Solvable potentials from below for a sech-type well in two-dimensional hyperbolic space

(a) A particle in two-dimensional hyperbolic space of curvature −1 has H = −∇² + V with V = −20 sech²r − 10 sech⁴r (ħ²/2m = 1), where r is the distance from a fixed point. E₀ < E₁ < … are its levels among radial states. Bound the first levels from below, each by its own solvable potential, and enclose the spacing E₁ − E₀.
(b) As in (a), with V = −36 sech²r − 10 sech⁴r.

Bounds are rounded outwards (lower ones down, upper ones up). Percentages and bounds on E₁ − E₀ come from the rounded numbers as printed.

(a) Here ∇²ψ = ψ″ + ψ′ coth r, with weight sinh r. Put y = sech²r ∈ (0, 1], so that y′ = −2y tanh r, tanh²r = 1 − y and V = −20y − 10y².

By the min–max principle, V ≥ V₀ + C everywhere puts each level at least C above the matching level of V₀. The best V₀ can differ for each n.

Level n = 0. The Pöschl–Teller potential V₀ = −30y has levels eₙ = 1/4 − (9/2 − 2n)² for n < 9/4, and a continuum from 1/4. Since
  V − V₀ = 10y − 10y² = 10y(1 − y) ≥ 0
min–max gives E₀ ≥ −20.

Level n = 1. With the same comparison to V₀ = −30y, min–max gives E₁ ≥ −6.

Upper bounds. The eigenvalues of H on any two-dimensional subspace, its Ritz values, lie above E₀ and E₁ in turn. Take φ = sech³r and the orthogonal χ = (y − 5/7)φ. Matrix elements are taken as (g, Hh) = ∫(g′h′ + Vgh). Averaging over the normalized φ², ⟨yⁿ⁺¹⟩/⟨yⁿ⟩ = (2n + 5)/(2n + 7), so ⟨y⟩ = 5/7, ⟨y²⟩ = 5/9, ⟨y³⟩ = 5/11 and ⟨y⁴⟩ = 5/13. Then
  (φ, Hφ) = ⟨9 − 29y − 10y²⟩ = 9 − 145/7 − 50/9 = −1088/63
  (φ, Hχ) = ⟨−45/7 + 250y/7 − 195y²/7 − 10y³⟩ = −45/7 + 1250/49 − 325/21 − 50/11 = −1520/1617
  (χ, Hχ) = ⟨225/49 − 1775y/49 + 3425y²/49 − 215y³/7 − 10y⁴⟩ = 225/49 − 8875/343 + 17125/441 − 1075/77 − 50/13 = −113800/441441
  ‖χ‖² = ⟨25/49 − 10y/7 + y²⟩ = 25/49 − 50/49 + 5/9 = 20/441
The Ritz values solve (E + 1088/63)(E + 5690/1001) = 115520/5929, so E₀ ≤ −14771/1287 − √((52187/9009)² + 115520/5929) < −18.7 and E₁ ≤ −14771/1287 + √((52187/9009)² + 115520/5929) < −4.1.

So −20.0 ≤ E₀ ≤ −18.7 and −6.0 ≤ E₁ ≤ −4.1, which gives 12.7 ≤ E₁ − E₀ ≤ 15.9. Numerically (not certified) the levels are −18.77 and −4.21, so the lower bounds −20.0 and −6.0 miss by 8.4% and 12% of the first spacing.

(b) Put y = sech²r ∈ (0, 1], so that y′ = −2y tanh r, tanh²r = 1 − y and V = −36y − 10y².

Level n = 0. The Pöschl–Teller potential V₀ = −725y/16 has levels eₙ = 1/4 − (23/4 − 2n)² for n < 23/8, and a continuum from 1/4. Since
  V − V₀ + 11/16 = 11/16 + 149y/16 − 10y² = (1 − y)(11/16 + 10y) ≥ 0
min–max gives E₀ ≥ −525/16 − 11/16 = −67/2.

Level n = 1. The Pöschl–Teller potential V₀ = −418y/9 has levels eₙ = 1/4 − (35/6 − 2n)² for n < 35/12, and a continuum from 1/4. Since
  V − V₀ = 94y/9 − 10y² = y(94/9 − 10y) ≥ 0
min–max gives E₁ ≥ −130/9.

Level n = 2. With the same comparison to V₀ = −418y/9, min–max gives E₂ ≥ −28/9.

Upper bounds. Take φ = (sech r)^(9/2) and the orthogonal χ = (y − 4/5)φ. Averaging over the normalized φ², ⟨yⁿ⁺¹⟩/⟨yⁿ⟩ = (n + 4)/(n + 5), so ⟨y⟩ = 4/5, ⟨y²⟩ = 2/3, ⟨y³⟩ = 4/7 and ⟨y⁴⟩ = 1/2. Then
  (φ, Hφ) = ⟨81/4 − 225y/4 − 10y²⟩ = 81/4 − 45 − 20/3 = −377/12
  (φ, Hχ) = ⟨−81/5 + 297y/4 − 229y²/4 − 10y³⟩ = −81/5 + 297/5 − 229/6 − 40/7 = −143/210
  (χ, Hχ) = ⟨324/25 − 414y/5 + 561y²/4 − 249y³/4 − 10y⁴⟩ = 324/25 − 1656/25 + 187/2 − 249/7 − 5 = −123/350
  ‖χ‖² = ⟨16/25 − 8y/5 + y²⟩ = 16/25 − 32/25 + 2/3 = 2/75
The Ritz values solve (E + 377/12)(E + 369/28) = 20449/1176, so E₀ ≤ −1873/84 − √((383/42)² + 20449/1176) < −32.3 and E₁ ≤ −1873/84 + √((383/42)² + 20449/1176) < −12.2.

So −33.5 ≤ E₀ ≤ −32.3 and −14.5 ≤ E₁ ≤ −12.2, which gives 17.8 ≤ E₁ − E₀ ≤ 21.3. Numerically (not certified) the levels are −32.33, −12.29 and −1.82, so the lower bounds −33.5, −14.5 and −3.2 miss by 5.8%, 11% and 6.9% of the first spacing.